Temple and Schur bounds for V₄ as a cubane

All 4 sites are V⁴⁺ (s = 1/2). H = Σ J Sᵢ·Sⱼ over 6 bonds (model values, cm⁻¹):
J = 120 on 1–4, 2–3, 2–4
J = 90 on 1–3
J = 70 on 1–2
J = 60 on 3–4
Bound E(S), the lowest energy of total spin S, and find the ground state's spin.

Bounds are rounded outwards (lower ones down, upper ones up), and the terms of Schur's sum are rounded up. Errors and differences come from the printed numbers.

With S(…) summing spins, H is H₀ = 70 S₁·S₂ + 60 S₃·S₄ + 120 S(1,2)·S(3,4) plus V = −30 S₁·S₃. If S(1,2) and S(3,4) have spins a and b, H₀ has Kambe's levels ε = −25 a(a+1) − 30 b(b+1) + 60 S(S+1) − 97.5. Also −30 S₁·S₃ ≥ −30×(1/2)×(1/2) = −7.5.

By Weyl, a sector's nth level is at least its nth ε − 7.5; ρ is this bound for n = 2. Its first Kambe state has ⟨H⟩ = η ≥ E, where each bond of V adds J × projection factors × the dot product of the groups it joins. V's squared elements w to other states follow from 6j symbols, and only nonzero ones are listed. Temple gives E ≥ η − Σw/(ρ − η) if η < ρ. The Schur complement gives E ≥ L if L < ρ and Σ w/(ε − 7.5 − L) ≤ η − L.

S = 1, 3 multiplets: (a, b) = (1, 1) at ε = −87.5, (0, 1) at −37.5, (1, 0) at −27.5.
  η = −87.5 − 30×(1/2)×(1/2)×(−1) = −80, and ρ = −45.
  To (0, 1) at −37.5: w = 30²×1/8 = 112.5
  To (1, 0) at −27.5: w = 30²×1/8 = 112.5
  Temple: E ≥ −80 − 225/35 ≥ −86.43.
  Schur: L = −85.06 works, as 112.5/40.06 + 112.5/50.06 ≤ 2.809 + 2.248 = 5.057 ≤ 5.06.

S = 0, 2 multiplets: (a, b) = (1, 1) at ε = −207.5, (0, 0) at −97.5.
  η = −207.5 − 30×(1/2)×(1/2)×(−2) = −192.5, and ρ = −105.
  To (0, 0) at −97.5: w = 30²×3/16 = 168.75
  Temple: E ≥ −192.5 − 168.75/87.5 ≥ −194.43.
  Schur: L = −194.39 works, as 168.75/89.39 ≤ 1.888 ≤ 1.89.

Diagonalization certifies −83.861 ≤ E(1) ≤ −83.860. Errors from that upper end, relative to η − E ≈ −80 + 83.86 = 3.86, with Schur and Ritz keeping the lowest Kambe states exactly:
  Weyl: ≥ −95 (289%)
  Temple: ≥ −86.43 (67%)
  1 state: ≥ −85.06 (31%), ≤ −80 (100%)
  2 states: ≥ −84.08 (5.7%), ≤ −82.49 (35%)
Second-order perturbation theory, −80 − 112.5/50 − 112.5/60 ≈ −84.13, is too low by 7.0% of η − E.

For other spins Weyl gives E(2) ≥ 145 from (1, 1). So S = 0 is lowest, by between −83.861 + 192.5 = 108.639 and −83.86 + 194.39 = 110.53 cm⁻¹.